A two-dimensional donor with Rashba coupling, in a Zeeman field

In effective atomic units, H = ½p² + (σ_xp_y − σ_yp_x) − ½σ_z − 1/r, with Pauli matrices σ. Enclose E, the second level with J_z = L_z + σ_z/2 = 1/2, in the 2D continuum.

Bounds, including intermediate ones, are rounded outwards (lower ones down, upper ones up), and each ε up to which W ≥ 0 is proved is rounded down. Gaps and percentages come from the printed numbers.

Without the attraction, H₀ has the lowest band ½p² − √(p_y² + p_x² + 0.5²). At its minimum the spin makes an angle with the field whose cosine is 0.5, and the energy is E₀ = −1²/2 − 0.5²/2 = −0.625.

Giving 0.205p² to the attraction puts its second level in this sector, n = 3/2, at −(2/9)/0.41. Then the band of H₀ − 0.205p² starts at −1²/1.18 − 0.59·0.5²/2 ≥ −0.9213. Together, E ≥ −1.4634.

To prove E ≥ ε, show that H − ε has at most one negative eigenvalue. For a share t of the kinetic energy, write H − ε = [t(p² + λ²)/2 − 1/r] + W. The bracket is diagonal in the Sturmians, which are Coulomb functions with the common exponent λ and ⟨1/r⟩ = 1. Its entries are tλn − 1, with n = radial nodes + |m| + ½, so only the first few are negative. If W ≥ 0, then W ≥ WP(PWP)⁻¹PW for any projector P (Aronszajn), and with P on a few Sturmians that leaves a finite matrix.

Now P takes all Sturmians with n ≤ N. The upper bound is Rayleigh–Ritz's in the same shells, with its own λ, and both are checked in interval arithmetic.
N | functions | λ | t | lower | upper | gap/binding | seconds, given λ
3/2 | 3 | 1.1 | 0.44 | −1.24 | −0.72 | 1.2 | 0.009
5/2 | 5 | 1.3 | 0.32 | −1.101 | −0.986 | 0.28 | 0.009
9/2 | 9 | 1.3 | 0.29 | −1.0459 | −1.0376 | 0.020 | 0.009
13/2 | 13 | 1.3 | 0.29 | −1.04230 | −1.04186 | 0.0011 | 0.009
19/2 | 19 | 1.5 | 0.25 | −1.0421385 | −1.0421342 | 1.0e-5 | 0.01
27/2 | 27 | 1.2 | 0.31 | −1.0421368815 | −1.0421368751 | 1.5e-8 | 0.009
The binding energy obeys 0.4171368751 ≤ E₀ − E ≤ 0.4171368815, and relative gaps use its lower end. The earlier lower bound falls short of the best upper one by 101% (shared kinetic energy).

At N = 19/2 and λ = 1.5, a small t leaves more Sturmians with tλn < 1, and a large t makes W ≥ 0 fail sooner:
t | 1/(tλ) | W ≥ 0 is proved up to ε = | lower
0.03 | 22.2 | −0.6705 | none found
0.06 | 11.1 | −0.7170 | none found
0.1 | 6.67 | −0.7806 | −1.042162
0.25 | 2.67 | −1.0417 | −1.0421385
0.5 | 1.33 | −1.6250 | −1.626

The best Ritz function's moments (uncertified) are ⟨1/r⟩ ≈ 0.664, ⟨r⟩ ≈ 1.99, ⟨σ_xp_y − σ_yp_x⟩ ≈ −0.794 and ⟨σ_z⟩ ≈ 0.627. The weights of abs(m) = 0 and 1 are 0.8134 and 0.1866.

Other levels, bounded the same way:
sector | level | lower | upper | level − E ≥ | ≤
J_z = −1/2 | 1 | −2.61894 | −2.61891 | −1.57681 | −1.57677
J_z = 3/2 | 1 | −1.23575 | −1.23574 | −0.19362 | −0.19360
J_z = −3/2 | 1 | −1.11635 | −1.11634 | −0.07422 | −0.07420
J_z = 1/2 | 1 | −3.22078 | −3.22077 | −2.17865 | −2.17863

Varying a factor on the coupling:
factor | E₀ | binding at least | at most
0.3 | −0.5 | 0.24407 | 0.24409
0.7 | −0.5 | 0.35829 | 0.35830
1 | −0.625 | 0.41713 | 0.41714
1.4 | −1.044 | 0.42056 | 0.42057